Casimir inequalities for a spin-(½, 1, 1, ½) Heisenberg strip with four sites, one triangle and one pentagon per cell

Each cell n ∈ ℤ has spins aₙ, bₙ, cₙ and dₙ of lengths ½, 1, 1 and ½ (ħ = 1), and

H = Σₙ [aₙ·bₙ + bₙ·dₙ + aₙ·dₙ + cₙ·aₙ₊₁ + dₙ·cₙ₊₁ + cₙ·cₙ₊₁].

Bound the ground-state energy per cell, e, in exact rationals by adding angular momenta.

Bounds and percentage ranges are rounded outwards (lower ends down, upper ends up), but a fraction's decimal after ≈ is rounded to the nearest. The gap and percentages come from the printed bounds.

Averaged over n, let x = ⟨aₙ·bₙ + bₙ·dₙ⟩/2, y = ⟨aₙ·dₙ⟩, z = ⟨cₙ·aₙ₊₁ + dₙ·cₙ₊₁⟩/2 and u = ⟨cₙ·cₙ₊₁⟩, so that e = 2x + y + 2z + u. A block here is two groups of spins, with one coupling inside each and one between them. The pairs in a group of total length A add up to [A(A + 1) − Σs(s + 1)]/2, and groups of lengths A ≥ B have a scalar product in [−B(A + 1), AB]. A block's lowest level, averaged over its images under the lattice's symmetries, is a linear inequality on the means, and a linear program combines these.

Single bonds give x ≥ −1, y ≥ −3/4, z ≥ −1 and u ≥ −2, so e ≥ −2 − 3/4 − 2 − 2 = −27/4 = −6.75.

Blocks of three spins:
- With a₁ + d₁ of length 0 or 1, b₁·(a₁ + d₁) + 2 a₁·d₁ is at least 0 − 3/2 = −3/2 or −2 + 1/2 = −3/2, so x + y ≥ −3/4 (the last optimum had −7/4).
- a₂·(c₁ + b₂) ≥ −½×(2 + 1), so x + z ≥ −3/2 (was −2).
- c₂·(c₁ + c₃) ≥ −1×(2 + 1), so u ≥ −3/2 (was −2).
Then e = (x + y) + (x + z) + z + u ≥ −3/4 − 3/2 − 1 − 3/2 = −19/4 = −4.75. An optimal point is x = −1/2, y = −1/4, z = −1, u = −3/2.

Blocks of four spins:
- c₂·(c₁ + d₁ + a₃) ≥ −1×(2 + 1), so 2z + u ≥ −3 (was −7/2).
- c₂·(c₁ + d₁ + c₃) ≥ −1×(5/2 + 1), so z + 2u ≥ −7/2 (was −4).
Then e = (x + y) + (x + z) + (1/3)(2z + u) + (1/3)(z + 2u) ≥ −3/4 − 3/2 − 1 − 7/6 = −53/12 ≈ −4.4167. An optimal point is x = −2/3, y = −1/12, z = −5/6, u = −4/3.

Blocks of five spins:
- c₂·(c₁ + d₁ + a₃ + c₃) ≥ −1×(3 + 1), so z + u ≥ −2 (was −13/6).
Then e = (x + y) + (x + z) + (z + u) ≥ −3/4 − 3/2 − 2 = −17/4 = −4.25. An optimal point is x = −1/2, y = −1/4, z = −1, u = −1. Such blocks of six gain nothing in x, y, z and u alone.

All two-group blocks of up to six among nine consecutive spins (ordered a₁, b₁, c₁, d₁, a₂, …), with 21 unknowns, stay at −17/4.

From above, take products of blocks in which two groups at full length are coupled to their least total spin. The projection theorem gives the moments, and a bond between blocks has their product. Periods of 1 and 2 cells were searched.
- Single spins, repeated every two cells: point a₁, c₁, d₁, b₂ up and b₁, a₂, c₂, d₂ down. Then x = −1/2, y = 1/4, z = −1/2 and u = −1, so e ≤ −11/4 = −2.75.
- Pairs, repeated every two cells: couple b₁ with a₁ to total spin ½, pointing up, so that ⟨a₁·b₁⟩ = −1, ⟨bᶻ₁⟩ = 2/3 and ⟨aᶻ₁⟩ = −1/6; likewise b₂ with a₂, pointing down; point c₂, d₂ up and c₁, d₁ down. Then x = (−2×1 − 2×1/3)/4 = −2/3, y = 1/12, z = (−2×1/6 − 2×1/2)/4 = −1/3 and u = −1, so e ≤ −35/12 ≈ −2.9167.
- Up to five spins, repeated every two cells: couple c₁ + b₂ (spin 2) with a₂ to total spin 3/2, pointing down, so that, for example, ⟨c₁·a₂⟩ = −3/4, ⟨cᶻ₁⟩ = −9/10 and ⟨aᶻ₂⟩ = 3/10; likewise c₂ + b₃ with a₃, pointing up; point d₂ up and d₁ down. Then x = (−2×3/4 − 2×9/20)/4 = −3/5, y = 3/20, z = (−2×3/4 − 2×9/20)/4 = −3/5 and u = −81/100, so e ≤ −153/50 = −3.06.

Numerically, locally translation-invariant density matrices on 9 spins certify e ≥ −3.917 (2 s for the best cluster tried), and a matrix-product state of bond dimension 32 certifies e ≤ −3.768 (2 s). The gap between the rational bounds −17/4 and −153/50 is 1.19, about 32% of |e| ≈ 3.768. By the numerical bounds, the rational lower bound's own error is 27 to 41% of that gap.

The matrix-product state has x = −0.824, y = 0.214, z = −0.570 and u = −1.194 (uncertified). Its excess over −17/4, which includes its own error, is the sum of each inequality's slack times its multiplier:

inequality | slack | multiplier | product
x + y ≥ −3/4 | 0.140 | 1 | 0.140
x + z ≥ −3/2 | 0.106 | 1 | 0.106
z + u ≥ −2 | 0.236 | 1 | 0.236

These products, from the rounded means, add up to 0.482.

With coupling J on the u bonds, e = 2x + y + 2z + Ju. The inequalities above give:

J | optimal x, y, z, u | e ≥
0 to 1 | −1/2, −1/4, −1, −1 | −13/4 − J
1 to 4 | −1, 1/4, −1/2, −3/2 | −11/4 − (3/2)J